The form factor and mean inverse radius of the relative motion of two trapped electrons, for l = 2

One particle moves in the 3D continuum with H = −½∇² + V, where V = 1/(4r) + r²/2. Its lowest state with angular momentum l = 2 is ψ, with energy E₀. Enclose the form factor F = ⟨sin(qr)/(qr)⟩ at q = 1 and the mean inverse radius ⟨1/r⟩, using trial functions that are r² exp(−κr) times a polynomial of n terms. Bounds are rounded outwards. Widths are taken from the printed bounds; other table entries, intermediate steps and diagnostics use unrounded values.

The bound τ is rounded up, except where it multiplies another number. The table's energies E are rounded up too.

Dropping the repulsion leaves an oscillator, so the second l = 2 level is at least β = 11/2.

Take the radial trial function φ = g = r² exp(−7r/4). Averages over the density g²r² are [rᵏ] = (k + 6)!/(720×(7/2)ᵏ). Hφ = hg, with h = 11/(2r) − 49/32 + r²/2. So E = [h] = 77/24 − 49/32 + 16/7 = 2663/672 ≈ 3.9628, and [h²] = 5929/480 − 3773/384 + 2401/1024 + 11 − 7 + 2880/343 ≈ 17.2678, which before rounding leaves the variance σ² ≈ 1.5640. By Temple and Eckart, φ's angle to ψ has tan θ ≤ τ = σ/(β − E) = 1.2506/1.5372 ≈ 0.8136.

Expanding ⟨ψ|A|φ⟩ about either state shows that their means differ by at most τ(Δ + Δ_ψ), where Δ and Δ_ψ are the standard deviations of A in φ and ψ. For A = sin(r)/(r), φ has ⟨A⟩ ≈ 0.4587 and ⟨A²⟩ ≈ 0.29027, so Δ = 0.2826. The gap limits ψ's spread: Aψ's excited part has the energy ½⟨A′²⟩, so Δ_ψ² ≤ ⟨A′²⟩/(2(β − E)) ≤ 0.2852², as |A′| ≤ 1/2. So ⟨A⟩ ≤ 0.4587 + 0.8136×(0.2826 + 0.2852) ≈ 0.921, and likewise ⟨A⟩ ≥ −0.00317.

For A = 1/r, φ has ⟨A⟩ = 7/12 ≈ 0.5833 and ⟨A²⟩ = 49/120, so Δ = 0.2609. As V ≥ 0, the kinetic energy obeys T ≤ H, and Hardy's 1/r² ≤ 8T/25 gives Δ_ψ² ≤ 1.268 − ⟨A⟩² ≤ 1.118², with the lower bound found next. So ⟨A⟩ ≤ 0.5833 + 0.8136×(0.2609 + 1.118) ≈ 1.71. From below, A ≥ 0 is enough (Weinhold): ⟨A⟩ ≥ ⟨ψ|A|φ⟩²/0.5833 ≥ (0.5833 − 0.8136×0.2609)²/(0.5833(1 + τ²)) ≈ 0.1420.

Each row takes the round κ with the least τ, in a range set by a numerical estimate of ⟨r⟩, with round coefficients up to n = 2 and Ritz vectors beyond, all evaluated in exact rationals. The times leave out the search:
n | κ | ms | E | σ | τ | F in φ | in ψ | ⟨1/r⟩ in φ | in ψ
1 | 7/4 | 0.4 | 3.96280 | 1.25 | 0.814 | 0.4587 | [−0.004, 0.921] | 0.5833 | [0.14, 1.71]
2 | 5/2 | 0.5 | 3.73012 | 0.619 | 0.350 | 0.5240 | [0.348, 0.700] | 0.6134 | [0.41, 1.05]
3 | 3 | 1 | 3.68160 | 0.386 | 0.213 | 0.5121 | [0.409, 0.615] | 0.5925 | [0.489, 0.841]
4 | 11/3 | 1 | 3.65717 | 0.242 | 0.132 | 0.5215 | [0.460, 0.583] | 0.5943 | [0.535, 0.743]
6 | 7/2 | 2 | 3.65012 | 0.0751 | 0.0406 | 0.5237 | [0.505, 0.543] | 0.5943 | [0.577, 0.640]
8 | 7/2 | 4 | 3.64956 | 0.0257 | 0.0139 | 0.5240 | [0.517, 0.531] | 0.5943 | [0.588, 0.610]
12 | 13/3 | 7 | 3.64951 | 0.00128 | 0.000695 | 0.52400 | [0.52368, 0.52433] | 0.5943 | [0.5940, 0.5951]

The last intervals are 0.12% and 0.19% of their middles wide. Finite differences (uncertified) give F = 0.5240 and ⟨1/r⟩ = 0.5943, and the rest of the spectrum from 5.64, so β keeps 93% of the gap. The worked φ's true tan θ is 0.28, against 0.82. For F, the true Δ_ψ is 0.200, against the last row's bound of 0.260.